Blume–Capel model on the ruby lattice, with J₁, J₂, J₃, J₄, J₅ and D

The infinite ruby lattice has sites (−1,−1), (2,−1), (1,1), (3,1), (−1,2), (1,3), repeated with periods (5,0) and (0,5), with metric R² = x² + xy + y². Each site has a spin S = 0 or ±1, and H = Σ J SᵢSⱼ + Σ D Sᵢ², counting each pair once, with couplings labelled by symmetry class.

class | R² | example | pairs per site
1 | 3 | (2,−1) to (1,1) | 1
2 | 4 | (1,1) to (3,1) | 1
3 | 7 | (4,−1) to (1,1) | 1
4 | 9 | (−2,1) to (1,1) | 1
5 | 12 | (−1,−1) to (1,1) | 1/2

Bound the ground-state energy per site, E₀, for (J₁, J₂, J₃, J₄, J₅, D) = (3, 2, −1, 1, 1, 3), (20, −13, −8, 14, 21, −1), (4, 1, 2, 3, −3, −1) and (10, −3, 6, 6, −4, 9).

With spatial averages Q = ⟨S²⟩ and C = ⟨SᵢSⱼ⟩, the energy per site is E = J₁C₁ + J₂C₂ + J₃C₃ + J₄C₄ + (1/2)J₅C₅ + DQ. An inequality that holds in every state of a small cluster can be averaged over all the cluster's symmetry images. That makes it a linear constraint on these moments in any configuration, periodic or not. Below, a, b, c, … are the values on a cluster's sites, in order, and brackets give the classes of their pairs. Each step adds a constraint that the last optimum violates, and minimizes E again. The steps were picked from a wider search, with the final certificate known.

For (3, 2, −1, 1, 1, 3), E = 3Q + 3C₁ + 2C₂ − C₃ + C₄ + (1/2)C₅. Term by term, E ≥ −15/2 at the moments (Q, C₁, C₂, C₃, C₄, C₅) = (0, −1, −1, 1, −1, −1).
On the pair a (4,−1), b (1,1) [in class 3], the integer N = b−a has ⟨N⟩ = 0 and ⟨N²⟩ = 2Q − 2C₃, so N(N−1) ≥ 0 gives L₁ = Q − C₃ ≥ 0. It was −1 at the last optimum; now linear programming gives E ≥ −13/2 at (0, −1, −1, 0, −1, −1).
On (1,1), (3,1) [in class 2], a² + b² + 2ab ≥ 0 in all 3² states, so L₂ = Q + C₂ ≥ 0. It was −1; now E ≥ −9/2 at (0, −1, 0, 0, −1, −1).
On (−1,−1), (1,1) [in class 5], a² + b² + 2ab ≥ 0 in all 3² states, so L₃ = Q + C₅ ≥ 0. It was −1, but (1, −1, −1, 1, −1, −1) still reaches −9/2.
On the triangle a (−2,1), b (1,1), c (−1,2) [ac, bc in class 1; ab in 4], a² + b² + 2c² + 2ab + 3ac + 3bc ≥ 0 in all 3³ states, so L₄ = 2Q + 3C₁ + C₄ ≥ 0. It was −2; now E ≥ −5/2 at (1, −1, −1, 1, 1, −1).
On (1,1), (3,1), (1,3) [all pairs in class 2], ab + ac + bc ≥ −1 in all 3³ states, so L₅ = 1 + 3C₂ ≥ 0. It was −2; now E ≥ −7/6 at (1, −1, −1/3, 1, 1, −1).
On the rectangle a (2,−1), b (4,−1), c (1,1), d (3,1) [ac, bd in 1; ab, cd in 2; ad, bc in 3], N = a−b+c−d has ⟨N⟩ = 0 and ⟨N²⟩ = 4Q + 4C₁ − 4C₂ − 4C₃, so N(N−1) ≥ 0 gives L₆ = Q + C₁ − C₂ − C₃ ≥ 0. It was −2/3, but (1, −1/3, −1/3, 1, −1, −1) still reaches −7/6.
On the rectangle a (−1,−1), b (2,−1), c (−2,1), d (1,1), add these lines, whose means follow the arrows:
  a² + b² + c² + d² → 4Q
  2(ac + bd) → 4C₁
  2(ab + cd) → 4C₄
  2(ad + bc) → 4C₅
Over 3⁴ states the least sum is 0, so L₇ = Q + C₁ + C₄ + C₅ ≥ 0. It was −4/3; now E ≥ −5/6 at (1/3, −1/3, −1/3, 1/3, 1/3, −1/3).
On the sites of L₅, a² + b² + c² + 2ab + 2ac + 2bc ≥ 0 in all 3³ states, so L₈ = Q + 2C₂ ≥ 0. It was −1/3; now E ≥ −2/3 at (2/3, −2/3, −1/3, 1/3, 2/3, −2/3).
The certificate is E + 2/3 = (1/2)L₄ + (2/3)L₅ + L₆ + (1/2)L₇ + (1/2)L₈, in which no term is negative. From above, a search of periodic cells suggests S = −1 where 4x − y ≡ 1, 2, 13, 14 mod 15; S = +1 for 4, 7, 8, 11; otherwise S = 0 (18-site cell). Per cell SᵢSⱼ sums to −12 over 18, −6 over 18, 6 over 18, 12 over 18 and −6 over 9 pairs, which matches the optimum, so E₀ = −2/3.
Relative to the ordering energy (a uniformly random configuration’s energy minus this one’s), 2 + 2/3 = 8/3, the gap went 256%, 219%, 144%, 144%, 69%, 19%, 19%, 6.3%, 0, and dropping one constraint reopens it to 44% (L₄), 13% (L₅), 19% (L₆), 19% (L₇) or 6.3% (L₈). For general couplings the multipliers are (J₁ + J₃ − 3J₄ + J₅)/2 on L₃, (J₁ + J₃ − J₄)/2 on L₄, (2J₁ + J₂ − J₃ − 2J₄ + J₅ − 2D)/3 on L₅, −J₃ on L₆, (3J₄ − J₁ − J₃)/2 on L₇ and (2J₄ + 2D − 2J₁ − J₅)/2 on L₈. Varying J₅ alone, the proof holds for 1 ≤ J₅ ≤ 2. Above 2 the structure is beaten by S = −1 where y ≡ 1, 4, 7, 8 mod 10; otherwise S = +1 (12-site cell), with moments (1, −1, −1/3, 1/3, 1, −1).

For (20, −13, −8, 14, 21, −1), E = −Q + 20C₁ − 13C₂ − 8C₃ + 14C₄ + (21/2)C₅. With L₁ to L₈, E ≥ −57/2 at (1, −1/3, 1, −1/3, −1, 1/3).
On (1,−2), (−2,1), (1,1) [all pairs in class 4], ab + ac + bc ≥ −1 in all 3³ states, so L₉ = 1 + 3C₄ ≥ 0. It was −2; now E ≥ −53/2 at (1, −5/9, 1, −5/9, −1/3, −1/9).
On the sites of L₄, ab + ac + bc ≥ −1 in all 3³ states, so L₁₀ = 1 + 2C₁ + C₄ ≥ 0. It was −4/9; now E ≥ −157/6 at (1, −1/3, 1, −1/3, −1/3, −1/3).
On a (1,−2), b (2,−1), c (−2,1), d (1,1), e (−1,2), add:
  ab + bd + ce + de → 4C₁
  ac + ad + be + cd → 4C₄
  ae + bc → 2C₅
Over 3⁵ states the least sum is −2, so L₁₁ = 1 + 2C₁ + 2C₄ + C₅ ≥ 0. It was −2/3; now E ≥ −151/6 at (1, 1/3, 1, 1/3, −1/3, −1).
The certificate is E + 151/6 = 8L₆ + (2/3)L₉ + 6L₁₁ + 9(1 − Q) + 5(1 − C₂) + (9/2)(1 + C₅). Take S = −1 where y ≡ 1, 2, 3, 4 mod 10; otherwise S = +1 (12-site cell). Per cell SᵢSⱼ sums to 4 over 12, 12 over 12, 4 over 12, −4 over 12 and −6 over 6 pairs, which matches the optimum, so E₀ = −151/6.
Relative to the ordering energy, −2/3 + 151/6 = 49/2, the gap went 14%, 5.4%, 4.1%, 0, and dropping one constraint reopens it to 54% (L₆), 5.4% (L₉) or 4.1% (L₁₁). The simpler choice of S = −1 where x ≡ 1, 3 mod 5; otherwise S = +1 (6-site cell) has moments (1, −1, 1, −1, 1, −1), so the certificate's nonzero term is L₉ = 4, and it lies (2/3)·4 = 8/3 above the lower bound.

For (4, 1, 2, 3, −3, −1), E = −Q + 4C₁ + C₂ + 2C₃ + 3C₄ − (3/2)C₅. With L₁ to L₁₁, E ≥ −43/6 at (1, −1/3, −1/3, −1, −1/3, 1).
On (2,−1), (1,1), (3,1) [ab in 1; bc in 2; ac in 3], ab + ac + bc ≥ −1 in all 3³ states, so L₁₂ = 1 + C₁ + C₂ + C₃ ≥ 0. It was −2/3; now E ≥ −13/2 at (1, −1/3, 1/3, −1, −1/3, 1).
On a (2,−1), b (3,1), c (−1,2), d (1,3) [bd in 2; ab, cd in 3; ac in 4], ab + ac − bd + cd ≥ −2 in all 3⁴ states, so L₁₃ = 2 − C₂ + 2C₃ + C₄ ≥ 0. It was −2/3; now E ≥ −113/18 at (1, −1/3, 1/9, −7/9, −1/3, 1).
On a (2,−1), b (4,−1), c (1,1), d (3,1), e (−1,2), f (1,3), add:
  ac + bd + ce → 3C₁
  ab + cd → 2C₂
  ad + bc + ef → 3C₃
  ae → C₄
  de − bf → 0, in a further class 6, with R² = 13
Over 3⁶ states the least sum is −3, so L₁₄ = 3 + 3C₁ + 2C₂ + 3C₃ + C₄ ≥ 0. It was −4/9; now E ≥ −253/42 at (1, −1/3, 5/21, −5/7, −1/3, 1).
On the sites of L₁₄, add:
  ac + bd → 2C₁
  ab + cd − (cf + df) → 0, in class 2
  2ef + ad + bc → 4C₃
  2ae → 2C₄
  af − bf → 0, in class 6
Over 3⁶ states the least sum is −4, so L₁₅ = 2 + C₁ + 2C₃ + C₄ ≥ 0. It was −2/21; now E ≥ −6 at (1, −1/3, 1/6, −2/3, −1/3, 1).
On a (2,−1), b (4,−1), c (1,1), d (3,1), e (−1,2), f (1,3), g (−1,4), add:
  ac + bd + ce + fg → 4C₁
  ab + eg − df → C₂
  2(ad + ef) + bc + cg → 6C₃
  3ae → 3C₄
  af + de − (bf + dg) → 0, in class 6
Over 3⁷ states the least sum is −6, so L₁₆ = 6 + 4C₁ + C₂ + 6C₃ + 3C₄ ≥ 0. It was −1/6; now E ≥ −323/54 at (1, −1/3, 1/9, −17/27, −1/3, 1).
On a (4,−3), b (1,−2), c (2,−1), d (4,−1), e (1,1), f (3,1), g (−1,2), k (1,3), add:
  4(ce + df) + bc + eg → 10C₁
  4(cd + ef) − (ac + ad + ek + fk) → 4C₂
  4(cf + de) → 8C₃
  be + cg → 2C₄
  −2bg → −2C₅
  2(bd + fg) − (ae + af + ck + dk) → 0, in class 6
Over 3⁸ states the least sum is −10, so L₁₇ = 5 + 5C₁ + 2C₂ + 4C₃ + C₄ − C₅ ≥ 0. It was −8/27; now E ≥ −35/6 at (1, −1/3, −1/3, −1/3, −1/3, 1).
The certificate is E + 35/6 = (7/12)L₉ + (3/4)L₁₀ + (1/2)L₁₇ + (1 − Q) + (1 − C₅). Take S = −1 where 2x − y ≡ 0, 1, 9 mod 10; otherwise S = +1 (12-site cell). Per cell SᵢSⱼ sums to −4 over 12, −4 over 12, −4 over 12, −4 over 12 and 6 over 6 pairs, which matches the optimum, so E₀ = −35/6.
Relative to the ordering energy, −2/3 + 35/6 = 31/6, the gap went 26%, 13%, 8.6%, 3.7%, 3.2%, 2.9%, 0, and dropping one constraint reopens it to 17% (L₉), 6.5% (L₁₀) or 2.9% (L₁₇). For general couplings the multipliers are (2J₂ − J₃)/6 on L₅, (3J₃ + 8J₄ − 4J₁)/24 on L₉, (4J₁ − 5J₃)/8 on L₁₀, J₃/4 on L₁₇, −D on (1 − Q) and (−J₃ − 2J₅)/4 on (1 − C₅). Varying J₅ alone, the proof holds for J₅ ≤ −1.

For (10, −3, 6, 6, −4, 9), E = 9Q + 10C₁ − 3C₂ + 6C₃ + 6C₄ − 2C₅. With L₁ to L₁₇, E ≥ −33/4 at (0, −1/4, 3/4, −1, 3/4, 1).
On the sites of L₂, (a−b)(a−b−1) ≥ 0 gives L₁₈ = Q − C₂ ≥ 0. It was −3/4; now E ≥ −8 at (0, 0, 0, −1, 0, 1).
On the sites of L₃, (b−a)(b−a−1) ≥ 0 gives L₁₉ = Q − C₅ ≥ 0. It was −1; now E ≥ −6 at (0, 0, 0, −1, 0, 0).
On the sites of L₁, a² + b² + 2ab ≥ 0 in all 3² states, so L₂₀ = Q + C₃ ≥ 0. It was −1; now E ≥ −146/25 at (19/25, −3/5, 19/25, −19/25, 7/25, 19/25).
On the sites of L₁₆, add:
  6c² + 5(a² + e²) + 4(d² + f²) → 24Q
  10(ac + ce) → 20C₁
  −2(cd + cf + df) → −6C₂
  6(ad + ef) + 4(bc + cg) → 20C₃
  15ae → 15C₄
  4(af + de) − 4(bf + dg) → 0, in class 6
Over 3⁷ states the least sum is −7, so L₂₁ = 7 + 24Q + 20C₁ − 6C₂ + 20C₃ + 15C₄ ≥ 0. It was −58/25; now E ≥ −456/83 at (73/83, −55/83, 73/83, −60/83, 27/83, 73/83).
On (2,−1), (−2,1), (1,1) [ac in 1; bc in 4; ab in 5], a² + b² − 2ab + ac − bc ≥ 0 in all 3³ states, so L₂₂ = 2Q + C₁ − C₄ − 2C₅ ≥ 0. It was −82/83; now E ≥ −5 at (16/21, −1/3, 16/21, −19/42, −1/3, 16/21).
On a (2,−1), b (4,−1), c (1,1), d (3,1), e (−1,2), f (4,2), g (1,3), k (−1,4), l (2,4), add:
  6(c² + d² + g²) + 3(a² + b² + e² + f² + k² + l²) → 36Q
  −(ac + bd + ce + df + gk + gl) → −6C₁
  −4(ab + ek + fl) − 6(cd + cg + dg) → −30C₂
  6(ad + bc + ck + dl + eg + fg) → 36C₃
  6(ae + bf + kl) → 18C₄
Over 3⁹ states the least sum is −10, so L₂₃ = 5 + 18Q − 3C₁ − 15C₂ + 18C₃ + 9C₄ ≥ 0. It was −20/7; now E ≥ −14/3 at (2/3, −1/3, 1/2, −5/12, −1/3, 2/3).
The certificate is E + 14/3 = (1/8)L₄ + (5/48)L₉ + (21/8)L₁₀ + (3/16)L₂₁ + L₂₂ + (1/8)L₂₃. Take S = −1 at (−1,−3), (−3,−1), (−1,−1), (1,1), (3,1), (1,3), (−3,4), (3,6); S = +1 at (6,−2), (2,−1), (−2,1), (4,2), (2,4), (4,4), (−2,6), (6,6); otherwise S = 0, with periods (10,0), (0,10) (24-site cell). Per cell SᵢSⱼ sums to −8 over 24, 12 over 24, −10 over 24, −8 over 24 and 8 over 12 pairs, which matches the optimum, so E₀ = −14/3.
Relative to the ordering energy, 6 + 14/3 = 32/3, the gap went 34%, 31%, 13%, 11%, 7.8%, 3.1%, 0, and dropping one constraint reopens it to 0.22% (L₄), 7.3% (L₁₀), 5.2% (L₂₁), 7.6% (L₂₂) or 3.1% (L₂₃). Dropping just L₉ costs nothing. As Q = 2/3 + (1/2)L₄ + (1/12)L₉ − (3/4)L₁₀, any configuration within ε of E₀ has 2/3 − (2/7)ε ≤ Q ≤ 2/3 + 4ε.

The searches whose results were kept took 1 s.